The magnetization curve of the spin-(½, ½, 1, ½, ½) Heisenberg chain of bow ties

Each cell n ∈ ℤ has spins aₙ, bₙ, cₙ, dₙ and fₙ of lengths ½, ½, 1, ½ and ½ (ħ = 1), and

H = H₀ − h Sᶻ_total, with H₀ = Σₙ [aₙ·cₙ + bₙ·cₙ + cₙ·dₙ + cₙ·fₙ + 0.75 (aₙ·bₙ + dₙ·fₙ) + 2 (dₙ·aₙ₊₁ + fₙ·bₙ₊₁)].

Bound M, the ground state's Sᶻ per cell, for h ≥ 0.

Bounds on energies, M and h are rounded outwards (lower ones down, upper ones up). Widths come from the printed bounds.

Let e(h) be the ground-state energy per cell. At h = 2.8, the translates of

K = a₂·c₂ + b₂·c₂ + c₁·d₁ + c₁·f₁ + 0.75 a₂·b₂ + 0.75 d₁·f₁ + 2 d₁·a₂ + 2 f₁·b₂ − 2.8 aᶻ₂ − 2.8 bᶻ₂ − 1.4 cᶻ₁ − 1.4 cᶻ₂ − 2.8 dᶻ₁ − 2.8 fᶻ₁

add up to H. The lowest sectors of K begin at −5.078 for total Sᶻ = 0 (36 states), −5.983 for 1 (30), −6.5533 for 2 (17) and −5.975 for 3 (6). So e(2.8) ≥ −6.554.

Below, L ≤ e comes in the same way from clusters of up to ten spins, with optimized weights. These are separate certificates, which are not printed, and L(2.8) = −6.286 improves on the bound from K. A matrix-product state with ⟨H₀⟩ ≤ ε and magnetization m (both rounded safely) gives e ≤ U = ε − hm, rounded up. Reversing all spins shows that M ≥ 0 for h > 0. A ground state at h is a trial state at h′, so (h′ − h)M ≤ U(h) − L(h′), and the best h′ on each side gives the last column. A cluster certificate proves M = 3 for h > 4.001.

h | ε | m | U | L | proved M
0 | −4.3311 | 0 | −4.3311 | −4.462 | within ±0.32
0.4 | −4.2823 | 0.1662 | −4.3487 | −4.472 | 0 to 0.55
0.8 | −4.1238 | 0.4296 | −4.4674 | −4.582 | 0.006 to 0.79
1.2 | −3.8445 | 0.7089 | −4.6951 | −4.784 | 0.28 to 1.00
1.6 | −3.4435 | 1 | −5.0435 | −5.099 | 0.64 to 1.04
2 | −3.4435 | 1 | −5.4435 | −5.488 | 0.86 to 1.06
2.4 | −3.4435 | 1 | −5.8435 | −5.886 | 0.93 to 1.11
2.8 | −3.4435 | 1 | −6.2435 | −6.286 | 0.95 to 1.51
3.2 | −1.1007 | 1.78 | −6.7967 | −6.845 | 1.27 to 2.12
3.6 | 0.544 | 2.264 | −7.6064 | −7.644 | 1.90 to 2.55
4 | 3.37501 | 3 | −8.62499 | −8.62501 | 2.45 to 3
4.4 | 3.375 | 3 | −9.825 | −9.825 | 3

The trial energy −3.4435 − h exceeds L(1.6) by at most 0.0555 and L(2.8) by at most 0.0425, so 1 − 0.0555/(h − 1.6) ≤ M ≤ 1 + 0.0425/(2.8 − h) in between. For 1.9 ≤ h ≤ 2.5, this keeps M within 0.81 to 1.15, where 1 is 1/3 of saturation. The trial state at h = 1.6 has, averaged over n, ⟨aᶻₙ⟩ = 0.039, ⟨bᶻₙ⟩ = 0.039, ⟨cᶻₙ⟩ = 0.844, ⟨dᶻₙ⟩ = 0.039, ⟨fᶻₙ⟩ = 0.039, ⟨aₙ·cₙ⟩ = −0.191, ⟨bₙ·cₙ⟩ = −0.191, ⟨cₙ·dₙ⟩ = −0.191, ⟨cₙ·fₙ⟩ = −0.191, ⟨aₙ·bₙ⟩ = −0.046, ⟨dₙ·fₙ⟩ = −0.046, ⟨dₙ·aₙ₊₁⟩ = −0.653 and ⟨fₙ·bₙ₊₁⟩ = −0.653.

At h = 2.4, the rows 1.6 and 2.8 give (−5.099 + 5.8435)/0.8 ≤ M ≤ (−5.8435 + 6.286)/0.4. That interval depends on the cluster (a run of sites in the order a₁, b₁, c₁, d₁, f₁, a₂, …) as follows.

best of up to three clusters of each length, by the sum of both L | L(1.6) | L(2.8) | M(2.4) | width, as a part of saturation | time
c₁…c₂ | −5.141 | −6.554 | 0.87 to 1.78 | 30% | 0.04 s
a₁…b₂ | −5.417 | −6.432 | 0.53 to 1.48 | 32% | 0.1 s
a₁…c₂ | −5.129 | −6.373 | 0.89 to 1.33 | 15% | 0.3 s
a₁…d₂ | −5.124 | −6.361 | 0.89 to 1.30 | 14% | 0.5 s
first table (up to 10 spins) | −5.099 | −6.286 | 0.93 to 1.11 | 6.0% | 1 s

The rounded table can't prove an exactly flat plateau, but it limits how wide one can be. A state of magnetization M has ⟨H₀⟩ ≥ L + hM for every row of the first table. To be a ground state it must lie at or below every trial energy, which is possible only between the fields listed here for chosen values of M.

M | ⟨H₀⟩ ≥ | lowest h | highest h
0 | −4.462 | 0 | (−4.1238 + 4.462)/0.4296 ≤ 0.79
1 | −3.486 | (−3.486 + 3.8445)/(1 − 0.7089) ≥ 1.23 | (−1.1007 + 3.486)/(1.78 − 1) ≤ 3.06
2 | −0.444 | (−0.444 + 3.4435)/(2 − 1) ≥ 2.99 | (0.544 + 0.444)/(2.264 − 2) ≤ 3.75